Thermal magnetization of the spin-½ transverse-field Ising ferromagnet on the CdSO₄ net with two types of bond at T = 3

The infinite CdSO₄ net has sites A and B in each cell (x,y,z). With a bare letter meaning cell 0, the bonds of type 1 are the translates of A–B and A–B(0,0,−1); those of type 2 are the translates of A–A(0,1,0) and B–B(1,0,0). Each site has Pauli matrices X, Y, Z, and H is the sum of −XᵢXⱼ over bonds of type 1, −(1/4) XᵢXⱼ over bonds of type 2 and −2 Zᵢ over sites. Bound ⟨Z₁⟩, where spin 1 is on A, in any equilibrium state at temperature T = 3 that has all of H's symmetries.

Bounds are rounded outwards (lower ones down, upper ones up), unless marked "about". Gaps come from the printed numbers.

In equilibrium no local operator a can lower the free energy, which gives the energy–entropy balance ⟨a†[H,a]⟩/T ≥ ⟨a†a⟩ ln(⟨a†a⟩/⟨aa†⟩). The right side is convex, and so at least its tangent (1 + t)⟨a†a⟩ − c⟨aa†⟩ whenever c ≥ eᵗ.

Number the nearby sites 2 = B, 3 = B(0,0,−1), 4 = A(0,1,0), 5 = A(0,−1,0), 6 = A(0,0,1), 7 = B(1,0,0), 8 = B(−1,0,0). Then [H, X₁] = −4iY₁ and [H, Z₁] = 2iY₁X₂ + 2iY₁X₃ + (1/2)iY₁X₄ + (1/2)iY₁X₅, and so on. Symmetry, with complex conjugation, reduces the averages needed below to m₁ = ⟨Z₁⟩, m₂ = ⟨Z₁Z₂⟩, m₃ = ⟨Y₁Y₂⟩, m₄ = ⟨X₁X₄⟩, m₅ = ⟨Z₁X₂X₃⟩, m₆ = ⟨Z₁X₂X₄⟩ and m₇ = ⟨X₁X₂⟩. Each inequality is scaled to whole numbers.

For a lower bound:
a = Z₂ + X₁X₂ + Z₁ has ⟨a†a⟩ = 3 + 2m₂, ⟨aa†⟩ = 3 + 2m₂ and ⟨a†[H,a]⟩ = 4m₁ + 4m₃ + 2m₄ − 4m₅ − 2m₆, and with t = 0, c = 1 gives 2m₁ + 2m₃ + m₄ − 2m₅ − m₆ ≥ 0.
a = X₂ + iY₂ + X₁ + Z₁X₂ has ⟨a†a⟩ = 4 − 2m₂ + 2m₇, ⟨aa†⟩ = 4 + 4m₁ + 2m₂ + 2m₇ and ⟨a†[H,a]⟩ = −8 + 8m₁ + 8m₂ − 4m₃ + 2m₄, and with t = −1/8, c = 23/26 gives −410 + 968m₁ + 965m₂ − 208m₃ + 104m₄ + 3m₇ ≥ 0.
a = X₂ + iY₂ + X₁ + iY₁ has ⟨a†a⟩ = 4 − 4m₁ + 2m₃ + 2m₇, ⟨aa†⟩ = 4 + 4m₁ + 2m₃ + 2m₇ and ⟨a†[H,a]⟩ = −16 + 20m₁ − 4m₂ − 8m₃ + 2m₄ + 4m₅ + 2m₆, and with t = −1/4, c = 11/14 gives −218 + 538m₁ − 56m₂ − 109m₃ + 28m₄ + 56m₅ + 28m₆ + 3m₇ ≥ 0.
a = X₂ + iY₂ − X₁ − iY₁ has ⟨a†a⟩ = 4 − 4m₁ − 2m₃ − 2m₇, ⟨aa†⟩ = 4 + 4m₁ − 2m₃ − 2m₇ and ⟨a†[H,a]⟩ = −16 + 12m₁ + 4m₂ + 8m₃ + 2m₄ − 4m₅ − 2m₆ + 16m₇, and with t = −1, c = 3/8 gives −46 + 66m₁ + 16m₂ + 23m₃ + 8m₄ − 16m₅ − 8m₆ + 55m₇ ≥ 0.
Stationarity, ⟨[H, X₁Y₂]⟩ = 0, gives 2m₁ + 4m₃ + 2m₅ + m₆ − 4m₇ = 0.
Added with weights 613, 1, 19, 12, 183, these make −5104 + 13574m₁ + 93m₂ − 45m₃ + 1345m₄ + 12m₅ + 6m₆ − 12m₇ ≥ 0. As no m exceeds 1 in size, m₁ ≥ 3591/13574, about 0.265.

For an upper bound:
a = X₂ − iY₂ has ⟨a†a⟩ = 2 + 2m₁, ⟨aa†⟩ = 2 − 2m₁ and ⟨a†[H,a]⟩ = 8 + 8m₁ + m₄ + 4m₇, and with t = 2, c = 15/2 gives 35 − 55m₁ + m₄ + 4m₇ ≥ 0.
As no m exceeds 1 in size, m₁ ≤ 8/11, about 0.727.

Imposing this for every a on k connected sites, at 12 equally spaced t up to ±2.2, with stationarity and positive density matrices on k + 1 sites, is a semidefinite program. Gaps are relative to the last interval's midpoint, 0.533.
k | shapes of k sites | unknown averages | m₁ ≥ | m₁ ≤ | gap | time
1 | 1 | 7 | 0.286 | 0.686 | 75% | 0.07 s
2 | 2 | 33 | 0.442 | 0.605 | 31% | 0.3 s
3 | 3 | 274 | 0.480 | 0.586 | 20% | 5 s

At k = 3, the range is [−0.950, 0.950] without the balance inequalities, [0.480, 0.949] with only the negative t, [0.336, 0.586] with only the positive t, and [0.473, 0.597] with four t up to ±1.8. Leaving out stationarity gives [0.458, 0.596]. At other temperatures, with the t spaced to suit, it is [0.159, 0.169] at T = 12, [0.296, 0.329] at T = 6, [0.632, 0.842] at T = 3/2 and [0.712, 0.940] at T = 3/4.